# Finding the square that refutes an approximate density matrix: the π electrons of the molecule CN=NO

The molecule CH₄N₂O (SMILES CN=NO, with its heavy atoms numbered from the left). Bond lengths in Å: N2–N3 1.24. We keep 4 electrons in 3 delocalized RHF/6-31G orbitals, named by their main parts, and freeze the other 28. Filled in the mean field: 1 = p(N2) + p(N3) + p(O), 2 = p(N2) + p(N3) − p(O). Empty: 3 = p(N2) − p(N3).

H = Σ h_pq E_pq + ½ Σ (pq|rs) (E_pq E_rs − δ_qr E_ps), where E_pq = a†_p↑ a_q↑ + a†_p↓ a_q↓. It is defined by these rounded integrals, in millihartree, with h_pq = h_qp and (pq|rs) = (qp|rs) = (rs|pq). Any others are zero.
h11 = −1876, h22 = −1648, h33 = −1331, h12 = 108, h13 = 40, h23 = 102
(11|11) = 493, (11|22) = 453, (11|33) = 424, (22|22) = 456, (22|33) = 438, (33|33) = 565
(12|12) = 168, (13|13) = 89, (23|23) = 121
(11|12) = −74, (11|13) = −17, (11|23) = −69, (22|12) = −34, (22|13) = 24, (22|23) = −2, (33|12) = 102, (33|13) = −43, (33|23) = 22
(12|13) = −38, (12|23) = 71, (13|23) = 68

Proved bounds are rounded outwards. Means, estimates and other approximate numbers below are rounded one at a time, so a list of them can miss its exact total in the last digit, and one that shows as zero may just be small.

Several common approximations to the lowest energy E of 4 electrons aren't the energy of any state, so they can fall below E. When one does, its one- and two-electron density matrices must give a negative mean to some operator that is really nonnegative. The aim is to find a simple one, a square |A|² = A†A, since the same squares are what a rigorous lower bound would need.

## A trial state

H is small enough to diagonalize numerically, so we use the ground state and its energy to choose a short trial state, allowing up to six configurations and 20 determinants in all. For an upper bound, mix these configurations, where |↑↓2⟩ means a†_1↑ a†_2↓ a†_3↑ a†_3↓ acting on the vacuum, and so on:
φ1 = |220⟩
φ2 = |202⟩
φ3 = |↑↓2⟩ − |↓↑2⟩
φ4 = |022⟩
The determinant |220⟩ has the energy −2·1876 − 2·1648 + 493 + 456 + 4·453 − 2·168 = −4623. By the Slater–Condon rules, the lower triangle of ⟨φi|H + 4623|φj⟩ is
φ1: 0
φ2: 121, 785
φ3: −136, 340, 2274
φ4: 89, 168, 420, 1196
Take ψ = 100 φ1 − 17 φ2 + 10 φ3 − 8 φ4. Then ⟨ψ|H + 4623|ψ⟩ = −432095 and ⟨ψ|ψ⟩ = 10553, so E ≤ −4623 − 432095/10553 ≤ −4663.9.

## Three approximations

For each excited configuration φk, let v be its matrix element with φ1, d its diagonal element in the matrix above, and s = ⟨φk|φk⟩. Second-order (Epstein–Nesbet) perturbation theory gives it the amplitude −v/d and lowers the energy by v²/d. Treating the excitations as independent solves each 2 × 2 problem with φ1 exactly, which lowers the energy by √((d/2s)² + v²/s) − d/2s. The coupled electron pair approximation CEPA(0) keeps the couplings between the excitations, and solves Σ_l K_kl t_l = −v_k, with K the excited configurations' block of the matrix above. Each excitation then lowers the energy by −v t. We confine all three methods to these configurations, which we picked from the single and double excitations of φ1 in the ground state.

| configuration | v | d | s | second order | independent | CEPA(0) t | −v t |
| --- | --- | --- | --- | --- | --- | --- | --- |
| φ2 | 121 | 785 | 1 | 18.7 | 18.2 | −0.180 | 21.8 |
| φ3 | −136 | 2274 | 2 | 8.1 | 8.1 | 0.102 | 13.9 |
| φ4 | 89 | 1196 | 1 | 6.6 | 6.6 | −0.085 | 7.6 |

The energies are about −4656.4 from second-order perturbation theory, −4655.9 from independent excitations and −4666.3 from CEPA(0). Diagonalizing gives E ≈ −4664.1 (computed, not proved), so one of them is too low. Consider CEPA(0).

## Its density matrices

The linear equations make ⟨u|H − E₁|u⟩ stationary, for u = φ1 + Σ t φ and E₁ the energy of φ1, and its value is then Σ v t. So the method's energy is Σ w ⟨u|H|u⟩ for these unnormalized vectors u and weights w, with the amplitudes rounded:
u1 = φ1 − 0.18 φ2 + 0.102 φ3 − 0.085 φ4, with w = 1
u2 = φ1, with w = −0.060433
The last weight makes Σ w ⟨u|u⟩ = 1. With these rounded amplitudes, taking the means of all one- and two-electron operators by the same rule gives the energy −4666.3 and the occupations (1.965, 1.914, 0.121), after rounding. Only φ1 has a negative weight. So a square can be negative only if it is smaller on u1 than on φ1, for their lengths.

## The search

Let P_pp = a_p↓ a_p↑ and P_pq = a_q↓ a_p↑ + a_p↓ a_q↑ remove singlet pairs, let R_pq = (√2 a_q↑ a_p↑, a_q↓ a_p↑ + a_q↑ a_p↓, √2 a_q↓ a_p↓) remove a triplet pair, and let S_pq = ½ a_p† σ a_q, with σ the Pauli matrices. Write P12 for P_pq with p = 1 and q = 2, and so on, and sum a vector's square over its components. Squares of the P and R make up the D condition, those of their adjoints the Q condition, and those of the E and S the G condition. In each of the six types P, R, P†, R†, E and S, start from an operator A that annihilates φ1, and an operator B that takes φ1, or another configuration, to the same place as A takes an excited configuration. The mean of |A + cB|² is least at c = −⟨A†B⟩/⟨B†B⟩, where it is ⟨A†A⟩ − ⟨A†B⟩²/⟨B†B⟩. To find such pairs, compute these means for every A that annihilates φ1 and every B of its type that doesn't, apart from the E_pp and S_pp.

Of the 14 pairs with |⟨A†B⟩| > 0.02 and ⟨B†B⟩ > 0.1, the table has the eight with the largest ⟨A†B⟩²/⟨B†B⟩, taking at most two of each type.

| A | B | ⟨A†A⟩ | ⟨A†B⟩ | ⟨B†B⟩ | least mean |
| --- | --- | --- | --- | --- | --- |
| P33 | P12 | 0.06043 | −0.20400 | 1.92075 | 0.0388 |
| P33 | P22 | 0.0604 | −0.1800 | 0.9468 | 0.0262 |
| P12† | P33† | 0.0416 | −0.2040 | 0.9396 | −0.0027 |
| P22† | P33† | 0.0324 | −0.1800 | 0.9396 | −0.0021 |
| E13 | E32 | 0.03526 | −0.20400 | 1.87913 | 0.0131 |
| E23 | E32 | 0.0856 | −0.3600 | 1.8791 | 0.0166 |
| S13 | S32 | 0.0264 | 0.1530 | 1.4094 | 0.0098 |
| S23 | S32 | 0.0642 | 0.2700 | 1.4094 | 0.0125 |

An operator can take part in several excitations, and then it needs a partner for each. So in each type, take up to ten operators from the leading pairs, and try every set of two to four of them that has an A and a B and is connected by means above 0.02 in size. The best set is the one whose matrix of means ⟨X†Y⟩ has the lowest eigenvalue, after a penalty for each extra operator. Of the 32 sets tried, here is the best in each type, unless it has only two operators, with the lower triangle of its matrix of means.

For removing a singlet pair:
P33: 0.0604
P11: −0.0850, 0.9720
P22: −0.1800, 0.0153, 0.9468
P12: −0.2040, −0.0367, −0.0173, 1.9207
Before rounding, its lowest eigenvalue is about −0.0036.

For adding a singlet pair:
P22†: 0.0324
P12†: 0.0367, 0.0416
P33†: −0.1800, −0.2040, 0.9396
Before rounding, its lowest eigenvalue is about −0.0044.

For moving an electron:
E13: 0.0353
E23: 0.0541, 0.0856
E31: −0.1700, −0.2040, 1.8791
E32: −0.2040, −0.3600, 0.0000, 1.8791
Before rounding, its lowest eigenvalue is about −0.0072.

For moving an electron with a spin matrix:
S13: 0.0264
S23: 0.0405, 0.0642
S31: 0.1275, 0.1530, 1.4094
S32: 0.1530, 0.2700, 0.0000, 1.4094
Before rounding, its lowest eigenvalue is about −0.0054.

## A negative square

Among the best sets of each type, the most negative eigenvalue is about −0.0072, and comes from moving an electron. Rounding its eigenvector gives the square
|0.64 E13 + E23 + 0.17 E31 + 0.26 E32|²
Its matrix elements ⟨u|·|u⟩ in u1 and u2 are about 0.00080 and 0.19300. With their weights these add up to about −0.01086, and exact arithmetic confirms that the sum is negative. In ψ, which is a real state, the same square has the mean 0.00195.

## Result

So it is proved that no state, pure or mixed, has these density matrices: they break the G condition. The lowest eigenvalues of the whole D, Q and G matrices, in these operators, are about −0.0036, −0.0048 and −0.0072. Imposing all three conditions and minimizing gives a lower bound of about −4664.1 (computed, not proved), which rules out the approximate energy too, by 2.2.

# The same method for one C=S bond and one lone pair of thioacetone

Thioacetone (C₃H₆S, SMILES CC(C)=S, with its heavy atoms numbered from the left). Its heavy atoms lie in the yz plane. Bond lengths in Å: C2–S 1.62. We keep 6 electrons in 5 localized RHF/cc-pVDZ orbitals, and freeze the other 34. Filled in the mean field: 1 = σ(C2–S), 2 = πx(C2–S), 3 = py(S). Empty: 4 = πx*(C2–S), 5 = σ*(C2–S).

H = Σ h_pq E_pq + ½ Σ (pq|rs) (E_pq E_rs − δ_qr E_ps), where E_pq = a†_p↑ a_q↑ + a†_p↓ a_q↓. It is defined by these rounded integrals, in millihartree, with h_pq = h_qp and (pq|rs) = (qp|rs) = (rs|pq). Any others are zero.
h11 = −3168, h22 = −2371, h33 = −2311, h44 = −2047, h55 = −2082, h15 = 38, h24 = 48
(11|11) = 693, (11|22) = 452, (11|33) = 403, (11|44) = 466, (11|55) = 567, (22|22) = 406, (22|33) = 370, (22|44) = 391, (22|55) = 417, (33|33) = 464, (33|44) = 322, (33|55) = 395, (44|44) = 473, (44|55) = 443, (55|55) = 525
(12|12) = 52, (13|13) = 27, (14|14) = 24, (15|15) = 123, (23|23) = 18, (24|24) = 107, (25|25) = 24, (34|34) = 9, (35|35) = 23, (45|45) = 31
(11|15) = 61, (11|24) = 48, (22|15) = −4, (22|24) = −11, (33|15) = −60, (33|24) = −64, (44|15) = 73, (44|24) = 75, (55|15) = 44, (55|24) = 27
(12|14) = 16, (12|25) = −8, (12|45) = 34, (13|35) = −20, (14|25) = 17, (14|45) = 18, (15|24) = 87, (23|34) = −11, (25|45) = 1

Several common approximations to the lowest energy E of 6 electrons aren't the energy of any state, so they can fall below E.

## A trial state

H is small enough to diagonalize numerically, so we use the ground state and its energy to choose a short trial state, allowing up to six configurations and 20 determinants in all. For an upper bound, mix these configurations, where |2↑2↓0⟩ means a†_1↑ a†_1↓ a†_2↑ a†_3↑ a†_3↓ a†_4↓ acting on the vacuum, and so on:
φ1 = |22200⟩
φ2 = |20220⟩
φ3 = |↑↑2↓↓⟩ − 2|↑↓2↑↓⟩ + |↑↓2↓↑⟩ + |↓↑2↑↓⟩ − 2|↓↑2↓↑⟩ + |↓↓2↑↑⟩
φ4 = |02202⟩
φ5 = |2↑2↓0⟩ − |2↓2↑0⟩
φ6 = |20202⟩
The determinant |22200⟩ has the energy −2·3168 − 2·2371 − 2·2311 + 693 + 406 + 464 + 4·452 + 4·403 + 4·370 − 2·52 − 2·27 − 2·18 = −9431. By the Slater–Condon rules, the lower triangle of ⟨φi|H + 9431|φj⟩ is
φ1: 0
φ2: 107, 653
φ3: 522, 318, 16230
φ4: 123, 0, 318, 1896
φ5: 0, 172, 456, 0, 770
φ6: 24, 31, −204, 52, 2, 1105
Take ψ = 100 φ1 − 15 φ2 − 3 φ3 − 6 φ4 + 5 φ5 − 2 φ6. Then ⟨ψ|H + 9431|ψ⟩ = −405271 and ⟨ψ|ψ⟩ = 10423, so E ≤ −9431 − 405271/10423 ≤ −9469.8.

## Three approximations

| configuration | v | d | s | second order | independent | CEPA(0) t | −v t |
| --- | --- | --- | --- | --- | --- | --- | --- |
| φ2 | 107 | 653 | 1 | 17.5 | 17.1 | −0.163 | 17.4 |
| φ3 | 522 | 16230 | 12 | 16.8 | 16.6 | −0.02958 | 15.4 |
| φ4 | 123 | 1896 | 1 | 8.0 | 7.9 | −0.059 | 7.3 |
| φ5 | 0 | 770 | 2 | 0.0 | 0.0 | 0.054 | 0.0 |
| φ6 | 24 | 1105 | 1 | 0.5 | 0.5 | −0.020 | 0.5 |

The energies are about −9473.8 from second-order perturbation theory, −9473.1 from independent excitations and −9471.6 from CEPA(0). Diagonalizing gives E ≈ −9471.9 (computed, not proved), so two of them are too low. Consider second-order perturbation theory.

## Its density matrices

For u = φ1 + t φk, and E₁ the energy of φ1, ⟨u|H − E₁|u⟩ is 2tv + t²d, which is −v²/d at t = −v/d. So the method's energy is Σ w ⟨u|H|u⟩ for these unnormalized vectors u and weights w, with the amplitudes rounded:
u1 = φ1 − 0.164 φ2, with w = 1
u2 = φ1 − 0.032 φ3, with w = 1
u3 = φ1 − 0.065 φ4, with w = 1
u4 = φ1 − 0.022 φ6, with w = 1
u5 = φ1, with w = −3.043893
With these rounded amplitudes, taking the means of all one- and two-electron operators by the same rule gives the energy −9473.8 and the occupations (1.979, 1.933, 2.000, 0.066, 0.022), after rounding. Only φ1 has a negative weight. So a square can be negative only if it is smaller on the other vectors, taken together, than on φ1, for their lengths.

## The search

Of the 22 pairs with |⟨A†B⟩| > 0.02 and ⟨B†B⟩ > 0.1, the table has the eight with the largest ⟨A†B⟩²/⟨B†B⟩, taking at most two of each type.

| A | B | ⟨A†A⟩ | ⟨A†B⟩ | ⟨B†B⟩ | least mean |
| --- | --- | --- | --- | --- | --- |
| P44 | P22 | 0.0269 | −0.1640 | 0.9603 | −0.0011 |
| P45 | P12 | 0.0184 | −0.1920 | 1.9306 | −0.0007 |
| P12† | P45† | 0.0184 | −0.1920 | 1.9306 | −0.0007 |
| P22† | P44† | 0.0274 | −0.1640 | 0.9608 | −0.0006 |
| E15 | E42 | 0.0269 | −0.1920 | 1.9391 | 0.0079 |
| E24 | E42 | 0.0722 | −0.3280 | 1.9391 | 0.0167 |
| S15 | S51 | 0.00787 | 0.09750 | 1.47604 | 0.0014 |
| S24 | S42 | 0.0419 | 0.2460 | 1.4420 | −0.0001 |

Of the 41 sets tried, here is the best in each type, unless it has only two operators, with the lower triangle of its matrix of means.

For removing a singlet pair:
P44: 0.0269
P55: 0.0000, 0.0047
P11: 0.0000, −0.0650, 0.9835
P22: −0.1640, −0.0220, 0.0000, 0.9603
Before rounding, its lowest eigenvalue is about −0.0043.

For adding a singlet pair:
P11†: 0.0042
P22†: 0.0000, 0.0274
P44†: 0.0000, −0.1640, 0.9608
P55†: −0.0650, −0.0220, 0.0000, 0.9830
Before rounding, its lowest eigenvalue is about −0.0021.

For moving an electron:
E15: 0.0269
E24: 0.0000, 0.0722
E42: −0.1920, −0.3280, 1.9391
E51: −0.1300, −0.1920, 0.0000, 1.9844
Before rounding, its lowest eigenvalue is about −0.0442.

For moving an electron with a spin matrix:
S15: 0.0079
S24: 0.0000, 0.0419
S42: 0.0480, 0.2460, 1.4420
S51: 0.0975, 0.0480, 0.0000, 1.4760
Before rounding, its lowest eigenvalue is about −0.0120.

## A negative square

Among the best sets of each type, the most negative eigenvalue is about −0.0442, and comes from moving an electron. Rounding its eigenvector gives the square
|E15 + E24 + 0.26 E42 + 0.16 E51|²
Its matrix elements ⟨u|·|u⟩ in u1, u2, u3, u4 and u5 are about 0.07101, 0.06370, 0.15382, 0.18640 and 0.18640. With their weights these add up to about −0.09245, and exact arithmetic confirms that the sum is negative. In ψ, which is a real state, the same square has the mean 0.01749.

## Result

So it is proved that no state, pure or mixed, has these density matrices: they break the G condition. The lowest eigenvalues of the whole D, Q and G matrices, in these operators, are about −0.0043, −0.0021 and −0.0442. Imposing all three conditions and minimizing gives a lower bound of about −9473.4 (computed, not proved), which rules out the approximate energy too, by 0.4.

# The same method for 6 electrons in 5 orbitals of thioacetone with its C2–S bond stretched to 2.30 Å

Thioacetone (C₃H₆S, SMILES CC(C)=S, with its heavy atoms numbered from the left), with its C2–S bond stretched from 1.62 to 2.30 Å. Its heavy atoms lie in the yz plane. We keep 6 electrons in 5 localized RHF/cc-pVDZ orbitals, and freeze the other 34. Filled in the mean field: 1 = σ(C2–S), 2 = px(S), 3 = py(S). Empty: 4 = px(C2), 5 = σ*(C2–S).

H = Σ h_pq E_pq + ½ Σ (pq|rs) (E_pq E_rs − δ_qr E_ps), where E_pq = a†_p↑ a_q↑ + a†_p↓ a_q↓. It is defined by these rounded integrals, in millihartree, with h_pq = h_qp and (pq|rs) = (qp|rs) = (rs|pq). Any others are zero.
h11 = −2314, h22 = −2112, h33 = −2127, h44 = −1673, h55 = −2059, h15 = 133, h24 = 77
(11|11) = 564, (11|22) = 310, (11|33) = 299, (11|44) = 471, (11|55) = 422, (22|22) = 430, (22|33) = 396, (22|44) = 244, (22|55) = 375, (33|33) = 459, (33|44) = 222, (33|55) = 380, (44|44) = 570, (44|55) = 339, (55|55) = 439
(12|12) = 14, (13|13) = 9, (14|14) = 50, (15|15) = 114, (23|23) = 24, (24|24) = 32, (25|25) = 20, (34|34) = 2, (35|35) = 21, (45|45) = 18
(11|15) = 105, (11|24) = 40, (22|15) = −60, (22|24) = −51, (33|15) = −71, (33|24) = −48, (44|15) = 131, (44|24) = 72, (55|15) = −10, (55|24) = −14
(12|14) = 16, (12|25) = −11, (12|45) = 11, (13|35) = −12, (14|25) = 5, (14|45) = 27, (15|24) = 46, (23|34) = −6, (25|45) = −2

Several common approximations to the lowest energy E of 6 electrons aren't the energy of any state, so they can fall below E.

## A trial state

H is small enough to diagonalize numerically, so we use the ground state and its energy to choose a short trial state, allowing up to six configurations and 20 determinants in all. For an upper bound, mix these configurations, where |2↑2↓0⟩ means a†_1↑ a†_1↓ a†_2↑ a†_3↑ a†_3↓ a†_4↓ acting on the vacuum, and so on:
φ1 = |22200⟩
φ2 = |02202⟩
φ3 = |↑↑2↓↓⟩ − 2|↑↓2↑↓⟩ + |↑↓2↓↑⟩ + |↓↑2↑↓⟩ − 2|↓↑2↓↑⟩ + |↓↓2↑↑⟩
φ4 = |2↑2↓0⟩ − |2↓2↑0⟩
φ5 = |↑220↓⟩ − |↓220↑⟩
φ6 = |20220⟩
The determinant |22200⟩ has the energy −2·2314 − 2·2112 − 2·2127 + 564 + 430 + 459 + 4·310 + 4·299 + 4·396 − 2·14 − 2·9 − 2·24 = −7727. By the Slater–Condon rules, the lower triangle of ⟨φi|H + 7727|φj⟩ is
φ1: 0
φ2: 114, 933
φ3: 276, 210, 5904
φ4: 0, 0, 1140, 490
φ5: −2, −232, −324, 162, 1002
φ6: 32, 0, 210, 246, 0, 938
Take ψ = 50 φ1 − 6 φ2 − 4 φ3 + 11 φ4 − 4 φ5 − 3 φ6. Then ⟨ψ|H + 7727|ψ⟩ = −112980 and ⟨ψ|ψ⟩ = 3011, so E ≤ −7727 − 112980/3011 ≤ −7764.5.

## Three approximations

| configuration | v | d | s | second order | independent | CEPA(0) t | −v t |
| --- | --- | --- | --- | --- | --- | --- | --- |
| φ2 | 114 | 933 | 1 | 13.93 | 13.73 | −0.1268 | 14.46 |
| φ3 | 276 | 5904 | 12 | 12.90 | 12.58 | −0.11445 | 31.59 |
| φ4 | 0 | 490 | 2 | 0.00 | 0.00 | 0.358 | 0.00 |
| φ5 | −2 | 1002 | 2 | 0.00 | 0.00 | −0.122 | −0.24 |
| φ6 | 32 | 938 | 1 | 1.09 | 1.09 | −0.1024 | 3.28 |

The energies are about −7754.9 from second-order perturbation theory, −7754.4 from independent excitations and −7776.1 from CEPA(0). Diagonalizing gives E ≈ −7771.7 (computed, not proved), so one of them is too low. Consider CEPA(0).

## Its density matrices

The linear equations make ⟨u|H − E₁|u⟩ stationary, for u = φ1 + Σ t φ and E₁ the energy of φ1, and its value is then Σ v t. So the method's energy is Σ w ⟨u|H|u⟩ for these unnormalized vectors u and weights w, with the amplitudes rounded:
u1 = φ1 − 0.127 φ2 − 0.114 φ3 + 0.358 φ4 − 0.122 φ5 − 0.102 φ6, with w = 1
u2 = φ1, with w = −0.468581
With these rounded amplitudes, taking the means of all one- and two-electron operators by the same rule gives the energy −7776.1 and the occupations (1.782, 1.567, 2.000, 0.433, 0.218), after rounding. Only φ1 has a negative weight. So a square can be negative only if it is smaller on u1 than on φ1, for their lengths.

## The search

Of the 46 pairs with |⟨A†B⟩| > 0.02 and ⟨B†B⟩ > 0.1, the table has the eight with the largest ⟨A†B⟩²/⟨B†B⟩, taking at most two of each type.

| A | B | ⟨A†A⟩ | ⟨A†B⟩ | ⟨B†B⟩ | least mean |
| --- | --- | --- | --- | --- | --- |
| P24 | P22 | 0.74658 | 0.79945 | 0.57732 | −0.3605 |
| P34 | P23 | 0.4331 | 0.7264 | 1.5669 | 0.0963 |
| R14 | R12 | 1.1433 | 2.0958 | 4.1248 | 0.0784 |
| R34 | R23 | 1.2993 | −2.1792 | 4.7007 | 0.2890 |
| P24† | P44† | 0.74658 | −0.79945 | 0.57732 | −0.3605 |
| R25† | R45† | 1.1433 | −2.0958 | 4.1248 | 0.0784 |
| E21 | E41 | 0.5111 | −0.7264 | 1.3489 | 0.1199 |
| E54 | E52 | 0.5111 | 0.7264 | 1.3489 | 0.1199 |

Of the 55 sets tried, here is the best in each type, unless it has only two operators, with the lower triangle of its matrix of means.

For removing a triplet pair:
R14: 1.1433
R25: −0.0512, 0.4980
R12: 2.0958, 1.1288, 4.1248
Before rounding, its lowest eigenvalue is about −0.3841.

For adding a triplet pair:
R14†: 0.4980
R25†: −0.0512, 1.1433
R45†: −1.1288, −2.0958, 4.1248
Before rounding, its lowest eigenvalue is about −0.3841.

For moving an electron:
E15: 0.3257
E24: −0.0181, 0.7674
E42: −0.6840, −0.2040, 1.9012
E51: −0.2540, −0.6840, −0.0181, 1.8898
Before rounding, its lowest eigenvalue is about −0.0190.

For moving an electron with a spin matrix:
S21: 0.2273
S25: −0.1224, 0.0780
S41: −0.5031, 0.3420, 1.0897
Before rounding, its lowest eigenvalue is about −0.0435.

## A negative square

Among the best sets of each type, the most negative eigenvalue is about −0.3841, and comes from adding a triplet pair. Rounding its eigenvector gives the square
|0.96 R14† + R25† + 0.71 R45†|²
Its matrix elements ⟨u|·|u⟩ in u1 and u2 are about 0.48570 and 3.02460. With their weights these add up to about −0.93157, and exact arithmetic confirms that the sum is negative. In ψ, which is a real state, the same square has the mean 0.88686.

## Result

So it is proved that no state, pure or mixed, has these density matrices: they break the Q condition. The lowest eigenvalues of the whole D, Q and G matrices, in these operators, are about −0.4098, −0.4098 and −0.3578. Imposing all three conditions and minimizing gives a lower bound of about −7777.7 (computed, not proved), which is 1.6 below the approximate energy. So these squares rule out the method's density matrices, but this bound doesn't rule out its energy.